Casimir inequalities for a spin-½ Heisenberg strip with three sites, one triangle and one pendant spin per cell

Each cell n ∈ ℤ has spins aₙ, bₙ and cₙ of length ½ (ħ = 1), and

H = Σₙ [aₙ·bₙ + aₙ·cₙ + cₙ·aₙ₊₁ + aₙ·aₙ₊₁].

Bound the ground-state energy per cell, e, in exact rationals by adding angular momenta.

Bounds and percentage ranges are rounded outwards (lower ends down, upper ends up), but a fraction's decimal after ≈ is rounded to the nearest. The gap and percentages come from the printed bounds.

Averaged over n, let x = ⟨aₙ·bₙ⟩, y = ⟨aₙ·cₙ + cₙ·aₙ₊₁⟩/2 and z = ⟨aₙ·aₙ₊₁⟩, so that e = x + 2y + z. A block here is two groups of spins, with one coupling inside each and one between them. The pairs in a group of total length A add up to [A(A + 1) − Σs(s + 1)]/2, and groups of lengths A ≥ B have a scalar product in [−B(A + 1), AB]. A block's lowest level, averaged over its images under the lattice's symmetries, is a linear inequality on the means, and a linear program combines these.

Single bonds give x ≥ −3/4, y ≥ −3/4 and z ≥ −3/4, so e ≥ −3/4 − 3/2 − 3/4 = −3.

Blocks of three spins:
- (a₁ + c₁ + a₂)² ≥ 3/4 (spin ½ or more) puts its three pairs' sum at or above (3/4 − 3×3/4)/2, so 2y + z ≥ −3/4 (the last optimum had −9/4).
Then e = x + (2y + z) ≥ −3/4 − 3/4 = −3/2 = −1.5. An optimal point is x = −3/4, y = −1/4, z = −1/4. Such blocks of four, five or six gain nothing in x, y and z alone.

Bring in the uncoupled p = ⟨bₙ·cₙ + cₙ·bₙ₊₁⟩/2 and q = ⟨aₙ·bₙ₊₁ + bₙ·aₙ₊₁⟩/2, which must cancel in the end:
- a₂·(c₁ + b₂ + c₂) ≥ −½×(3/2 + 1), so x + 2y ≥ −5/4.
- With b₁ + c₁ + a₂ of length ½ or 3/2, 3 a₁·(b₁ + c₁ + a₂) + b₁·c₁ + b₁·a₂ + c₁·a₂ is at least −9/4 − 3/4 = −3 or −15/4 + 3/4 = −3, so 3x + 4y + 3z + p + q ≥ −3.
- With c₁ + a₂ of length 0 or 1, −2 b₁·(c₁ + a₂) + c₁·a₂ is at least 0 − 3/4 = −3/4 or −1 + 1/4 = −3/4, so y − 2p − 2q ≥ −3/4.
Then e = (1/5)(x + 2y) + (4/15)(3x + 4y + 3z + p + q) + (1/5)(2y + z) + (2/15)(y − 2p − 2q) ≥ −1/4 − 4/5 − 3/20 − 1/10 = −13/10 = −1.3. An optimal point is x = −11/20, y = −7/20, z = −1/20, p = 3/20, q = 1/20.

Bring in the uncoupled r = ⟨cₙ·cₙ₊₁⟩ and t = ⟨aₙ·cₙ₊₁ + cₙ·aₙ₊₂⟩/2, which must cancel in the end:
- With c₁ + b₂ + c₂ + a₃ of length 0, 1 or 2, 4 a₂·(c₁ + b₂ + c₂ + a₃) + c₁·b₂ + c₁·c₂ + c₁·a₃ + b₂·c₂ + b₂·a₃ + c₂·a₃ is at least 0 − 3/2 = −3/2, −4 − 1/2 = −9/2 or −6 + 3/2 = −9/2, so 4x + 9y + 4z + 2p + q + r + t ≥ −9/2.
- With a₁ + a₂ of length 0 or 1, 2 (a₁ + a₂)·(b₁ + c₁ + b₂) + 5 a₁·a₂ is at least 0 − 15/4 = −15/4 or −5 + 5/4 = −15/4, so 4x + 4y + 5z + 4q ≥ −15/4.
- (a₁ + b₁ + c₁)² ≥ 3/4 (spin ½ or more) puts its three pairs' sum at or above (3/4 − 3×3/4)/2, so x + y + p ≥ −3/4.
- With c₂ + a₃ of length 0 or 1, −2 c₁·(c₂ + a₃) + c₂·a₃ is at least 0 − 3/4 = −3/4 or −1 + 1/4 = −3/4, so y − 2r − 2t ≥ −3/4.
Then e = (2/23)(3x + 4y + 3z + p + q) + (3/23)(4x + 9y + 4z + 2p + q + r + t) + (1/23)(4x + 4y + 5z + 4q) + (1/23)(x + y + p) + (9/46)(y − 2p − 2q) + (3/46)(y − 2r − 2t) ≥ −6/23 − 27/46 − 15/92 − 3/92 − 27/184 − 9/184 = −57/46 ≈ −1.2391. An optimal point is x = −63/92, y = −21/92, z = −9/92, p = 15/92, q = 9/92, r = 1/4, t = 1/92.

All two-group blocks of up to six among seven consecutive spins (ordered a₁, b₁, c₁, a₂, …), with 13 unknowns, give e ≥ −173/140 ≈ −1.2357 from 9 inequalities, a separate certificate that is not printed. The uncoupled p, q, r and t were picked with hindsight, by trying subsets of the means in this program's certificate.

From above, take products of blocks in which two groups at full length are coupled to their least total spin. The projection theorem gives the moments, and a bond between blocks has their product. Periods of 1, 2 and 3 cells were searched.
- Single spins, repeated every cell: point a₁ up and b₁, c₁ down. Then x = −1/4, y = −1/4 and z = 1/4, so e ≤ −1/2 = −0.5.
- Pairs, repeated every cell: couple a₁ with b₁ to a singlet, so that ⟨a₁·b₁⟩ = −3/4; point c₁ up. Then x = −3/4, y = 0 and z = 0, so e ≤ −3/4 = −0.75.
- Up to five spins, repeated every cell: couple b₁ + c₁ (spin 1) with a₁ to total spin ½, pointing up, so that, for example, ⟨a₁·b₁⟩ = −1/2, ⟨bᶻ₁⟩ = 1/3 and ⟨aᶻ₁⟩ = −1/6. Then x = −1/2, y = (−1/18 − 1/2)/2 = −5/18 and z = 1/36, so e ≤ −37/36 ≈ −1.0278.

Numerically, locally translation-invariant density matrices on 11 spins certify e ≥ −1.12821 (1 s for the best cluster tried), and a matrix-product state of bond dimension 32 certifies e ≤ −1.12790 (0.6 s). The gap between the rational bounds −173/140 (from all two-group blocks) and −37/36 is 0.208, about 18% of |e| ≈ 1.12790. By the numerical bounds, the rational lower bound's own error is 51 to 52% of that gap.

The matrix-product state has x = −0.553, y = −0.277, z = −0.021, p = 0.192, q = −0.0004, r = 0.186 and t = −0.045 (uncertified). Its excess over −57/46 is the sum of each inequality's slack times its multiplier:

inequality | slack | multiplier | product
3x + 4y + 3z + p + q ≥ −3 | 0.362 | 2/23 | 0.031
4x + 9y + 4z + 2p + q + r + t ≥ −9/2 | 0.236 | 3/23 | 0.031
4x + 4y + 5z + 4q ≥ −15/4 | 0.323 | 1/23 | 0.014
x + y + p ≥ −3/4 | 0.112 | 1/23 | 0.005
y − 2p − 2q ≥ −3/4 | 0.090 | 9/46 | 0.018
y − 2r − 2t ≥ −3/4 | 0.191 | 3/46 | 0.012

These products, from the rounded means, add up to 0.111.

With coupling J on the z bonds, e = x + 2y + Jz. Keep to coupled pairs. Other blocks then matter too:
- a₁·(b₁ + a₂) ≥ −½×(1 + 1), so x + z ≥ −1.
- a₂·(a₁ + b₂ + a₃) ≥ −½×(3/2 + 1), so x + 2z ≥ −5/4.
- a₂·(a₁ + a₃) ≥ −½×(1 + 1), so z ≥ −1/2.

J | optimal x, y, z | e ≥
0 to 3 | −3/4, −1/4, −1/4 | −5/4 − (1/4)J
3 to 4 | −1/4, −1/8, −1/2 | −1/2 − (1/2)J